14 strictly correlated electrons in a dome-shaped cloud

In continuous three-dimensional space, 14 electrons have a density ρ ∝ (1 − r²/4) for r < 2. Pairs at distance d repel with w = 1/d. V is the least mean repulsion of any plan, a joint distribution of the 14 positions with density ρ.

Bounds on V are rounded outwards (lower ones down, upper ones up), and percentages come from the printed numbers. Each ⟨1/r⟩_k is rounded up.

A simple plan puts electron k in the k-th concentric shell of unit charge, in a random direction. By Newton's theorem it sees the inner ones as central charges, so V ≤ Σ(k − 1)⟨1/r⟩_k ≤ 1·1.41 + 2·1.17 + 3·1.03 + 4·0.931 + 5·0.860 + 6·0.803 + 7·0.755 + 8·0.714 + 9·0.677 + 10·0.643 + 11·0.611 + 12·0.578 + 13·0.538 ≤ 63.9.

Upper bounds. The mean number N(r) within r is 1, 2, … at r = 0.624, 0.796, 0.923, 1.03, 1.12, 1.21, 1.29, 1.36, 1.44, 1.52, 1.60, 1.68, 1.79. Cut ρ into 2800 thin shells of equal weight, deal them into 200 equally likely configurations, optimize each one's angles and rotate it at random. Placing electrons at N(r) = t, 1 + t, 2 + t, … for 0 < t < 1 gives V ≤ 54.4556, the zigzag t, 2 − t, 2 + t, 4 − t, 4 + t, … gives 54.4011, and annealing the deal gives 54.3739 (9 s).

Lower bounds. Suppose w ≥ g = u(r) + u(r′) + Σ_{l≤L} K_l(r, r′) P_l(cos θ) at all radii and mutual angles θ, where each kernel K_l is positive semidefinite. Summed over all pairs and self-pairs, its term is a sum of squared multipole moments, which average at least those of ρ (zero for l > 0). So V ≥ 13∫ρu + ½∬ρρK₀ − ½Σ∫ρK_l(r, r). A semidefinite program finds g in 20 radial splines, and interval arithmetic checks it everywhere, lowering it slightly where needed. Gaps to the best plan are relative to its repulsion:
L | unknowns | V ≥ | gap | time | g at r = r′ = 1.3
0 | 210 | 38.3649 | 29% | 3 s | 0.385
1 | 420 | 50.5529 | 7.0% | 5 s | 0.543 + 0.238 cos θ
2 | 630 | 53.1306 | 2.3% | 5 s | 0.593 + 0.317 cos θ + 0.109 P₂
3 | 840 | 54.1796 | 0.36% | 5 s | 0.627 + 0.379 cos θ + 0.182 P₂ + 0.065 P₃
4 | 1050 | 54.3459 | 0.051% | 6 s | 0.642 + 0.410 cos θ + 0.223 P₂ + 0.097 P₃ + 0.026 P₄
6 | 1470 | 54.3468 | 0.050% | 10 s | 0.641 + 0.409 cos θ + 0.222 P₂ + 0.096 P₃ + 0.026 P₄
Terms of g under 0.0005 in size are left out.

So 54.3468 ≤ V ≤ 54.3739. What follows is uncertified.

The bound's derivative approximates the Kantorovich potential v = δV/δρ; a trap −v would balance the repulsion. The last three columns are averages over the best plan, for an electron at r and for the count within r:
r | N(r) | ρ | v − v(1.9) | r² × outward force | distance to nearest neighbour | count's variance
0.36 | 0.20 | 1.0 | 4.46 | 0.19 | 1.0 | 0.2
0.52 | 0.59 | 0.97 | 4.19 | 0.56 | 1.1 | 0.3
0.8 | 2.02 | 0.88 | 3.49 | 1.90 | 1.1 | 0.1
0.97 | 3.43 | 0.80 | 2.96 | 3.12 | 1.1 | 3.6
1.1 | 4.77 | 0.73 | 2.53 | 4.10 | 1.2 | 1.9
1.2 | 5.93 | 0.67 | 2.19 | 4.88 | 1.2 | 0.1
1.3 | 7.18 | 0.60 | 1.85 | 5.78 | 1.2 | 1.4
1.5 | 9.78 | 0.46 | 1.18 | 7.24 | 1.2 | 4.1
1.6 | 11.04 | 0.38 | 0.866 | 7.88 | 1.3 | 1.0
1.7 | 12.18 | 0.29 | 0.564 | 8.43 | 1.3 | 1.3
1.8 | 13.11 | 0.20 | 0.278 | 8.91 | 1.4 | 0.9
1.9 | 13.76 | 0.10 | 0 | 9.40 | 1.4 | 0.4

How closely the rounded series for g follow w at r = r′ = 1.3:
θ | w | L = 1 | L = 2 | L = 4 | L = 6
15° | 2.947 | 0.773 | 0.997 | 1.334 | 1.331
30° | 1.486 | 0.749 | 0.936 | 1.169 | 1.166
45° | 1.005 | 0.711 | 0.844 | 0.960 | 0.958
60° | 0.769 | 0.662 | 0.738 | 0.769 | 0.768
75° | 0.632 | 0.605 | 0.631 | 0.629 | 0.629
90° | 0.544 | 0.543 | 0.539 | 0.540 | 0.540
105° | 0.485 | 0.481 | 0.467 | 0.484 | 0.483
120° | 0.444 | 0.424 | 0.421 | 0.444 | 0.443
150° | 0.398 | 0.337 | 0.387 | 0.395 | 0.395
180° | 0.385 | 0.305 | 0.385 | 0.384 | 0.384

Each program's dual is a relaxed pair distribution. In any plan 14 + 2⟨Σ_{i<j} P_l(cos θ)⟩ is a mean square, but these distributions need to keep it nonnegative only for l ≤ L:
l | L = 1 | L = 2 | L = 4 | L = 6 | plan
1 | 0.2 | 0.1 | 0.02 | 0.02 | 0.01
2 | −73 | 1.1 | 1.2 | 1.2 | 1.5
3 | 34 | −64 | 1.3 | 1.3 | 0.2
4 | 73 | 81 | 0.7 | 0.8 | 1.1
5 | −9 | 4 | 3 | 3 | 0.4
6 | −29 | 52 | 57 | 57 | 55